A bound from hypervirial identities for a quartic-plus-sextic potential in five dimensions

(a) A particle in five dimensions has H = −∇² + V with V = r⁶/4 + r⁴/4 (ħ²/2m = 1). E₀ is its lowest energy with angular momentum ℓ = 3. Bound E₀ from below using only the relations between the moments of an eigenstate.
(b) As in (a), with V = r⁶/4 + r⁴.
(c) As in (a), with V = r⁶/4 + 9r⁴.

Bounds are rounded outwards (lower ones down, upper ones up). Gaps and percentages come from the rounded numbers as printed.

(a) Writing ψ = r³Yf(r), with Y a spherical harmonic, makes f a radial function in 11 dimensions, with ∇²f = f″ + 10f′/r and weight r¹⁰.

In an eigenstate the commutator of H with rⁿ⁺¹ d/dr averages to zero. Eliminating f′² by the equation of motion leaves E⟨rⁿ⟩ = ⟨rⁿV + rⁿ⁺¹V′/(2n + 2)⟩ − (n(n − 9)(n + 9)/(4(n + 1)))⟨rⁿ⁻²⟩. A combination of these reads E⟨w⟩ = ⟨wU⟩, and if its weight w(r) is positive then E ≥ inf U.

Here
  n = 2: E⟨r²⟩ = ⟨r⁸/2 + 5r⁶/12 + 77/6⟩
The weight w = r² gives wU = r⁸/2 + 5r⁶/12 + 77/6, and
  r²(U − 11) = r⁸/2 + 5r⁶/12 − 11r² + 77/6 = (r² − 3/2)²(r⁴/2 + 23r²/12 + 21/8) + 2(r² − 119/64)² + 77/6144 ≥ 0
so E₀ ≥ 11.

Upper bound. The mean energy of any trial state is at least E₀. Take f = φ = r e^(−3r²/2), so that f′/φ = 1/r − 3r. Averaging over the normalized φ², ⟨rⁿ⁺²⟩/⟨rⁿ⟩ = (n + 13)/6, so ⟨1/r²⟩ = 6/11, ⟨r²⟩ = 13/6, ⟨r⁴⟩ = 65/12 and ⟨r⁶⟩ = 1105/72. Then
  kinetic = ⟨9r² − 6 + 1/r²⟩ = 39/2 − 6 + 6/11 = 309/22
  potential = ⟨r⁶/4 + r⁴/4⟩ = 1105/288 + 65/48 = 1495/288
and E₀ ≤ 309/22 + 1495/288 = 60941/3168 < 19.24.

So 11.00 ≤ E₀ ≤ 19.24, a gap of 43% of the height above the bottom of the well. Numerically (uncertified) E₀ ≈ 19.145. On the same scale the lower bound misses it by 43%, and the upper by 0.50%.

(b) Here
  n = 2: E⟨r²⟩ = ⟨r⁸/2 + 5r⁶/3 + 77/6⟩
The weight w = r² gives wU = r⁸/2 + 5r⁶/3 + 77/6, and
  r²(U − 68/5) = r⁸/2 + 5r⁶/3 − 68r²/5 + 77/6 = (r² − 4/3)²(r⁴/2 + 3r² + 64/9) + 4r²/135 + 31/162 ≥ 0
so E₀ ≥ 68/5 = 13.6.

Upper bound. Take f = φ = r^(3/2) e^(−7r²/4), so that f′/φ = 3/(2r) − 7r/2. Averaging over the normalized φ², ⟨rⁿ⁺²⟩/⟨rⁿ⟩ = (n + 14)/7, so ⟨1/r²⟩ = 7/12, ⟨r²⟩ = 2, ⟨r⁴⟩ = 32/7 and ⟨r⁶⟩ = 576/49. Then
  kinetic = ⟨49r²/4 − 21/2 + 9/(4r²)⟩ = 49/2 − 21/2 + 21/16 = 245/16
  potential = ⟨r⁶/4 + r⁴⟩ = 144/49 + 32/7 = 368/49
and E₀ ≤ 245/16 + 368/49 = 17893/784 < 22.83.

So 13.60 ≤ E₀ ≤ 22.83, a gap of 41% of the height above the bottom of the well. Numerically (uncertified) E₀ ≈ 22.706. On the same scale the lower bound misses it by 40%, and the upper by 0.55%.

(c) Here
  n = 2: E⟨r²⟩ = ⟨r⁸/2 + 15r⁶ + 77/6⟩
The weight w = r² gives wU = r⁸/2 + 15r⁶ + 77/6, and
  r²(U − 51/2) = r⁸/2 + 15r⁶ − 51r²/2 + 77/6 = (r² − 3/4)²(r⁴/2 + 1256r²/81 + 616/27) + 79r⁶/324 + 47r⁴/288 ≥ 0
so E₀ ≥ 51/2 = 25.5.

Upper bound. Take f = φ = r^(3/2) e^(−3r²), so that f′/φ = 3/(2r) − 6r. Averaging over the normalized φ², ⟨rⁿ⁺²⟩/⟨rⁿ⟩ = (n + 14)/12, so ⟨1/r²⟩ = 1, ⟨r²⟩ = 7/6, ⟨r⁴⟩ = 14/9 and ⟨r⁶⟩ = 7/3. Then
  kinetic = ⟨36r² − 18 + 9/(4r²)⟩ = 42 − 18 + 9/4 = 105/4
  potential = ⟨r⁶/4 + 9r⁴⟩ = 7/12 + 14 = 175/12
and E₀ ≤ 105/4 + 175/12 = 245/6 < 40.84.

So 25.50 ≤ E₀ ≤ 40.84, a gap of 38% of the height above the bottom of the well. Numerically (uncertified) E₀ ≈ 40.679. On the same scale the lower bound misses it by 37%, and the upper by 0.40%.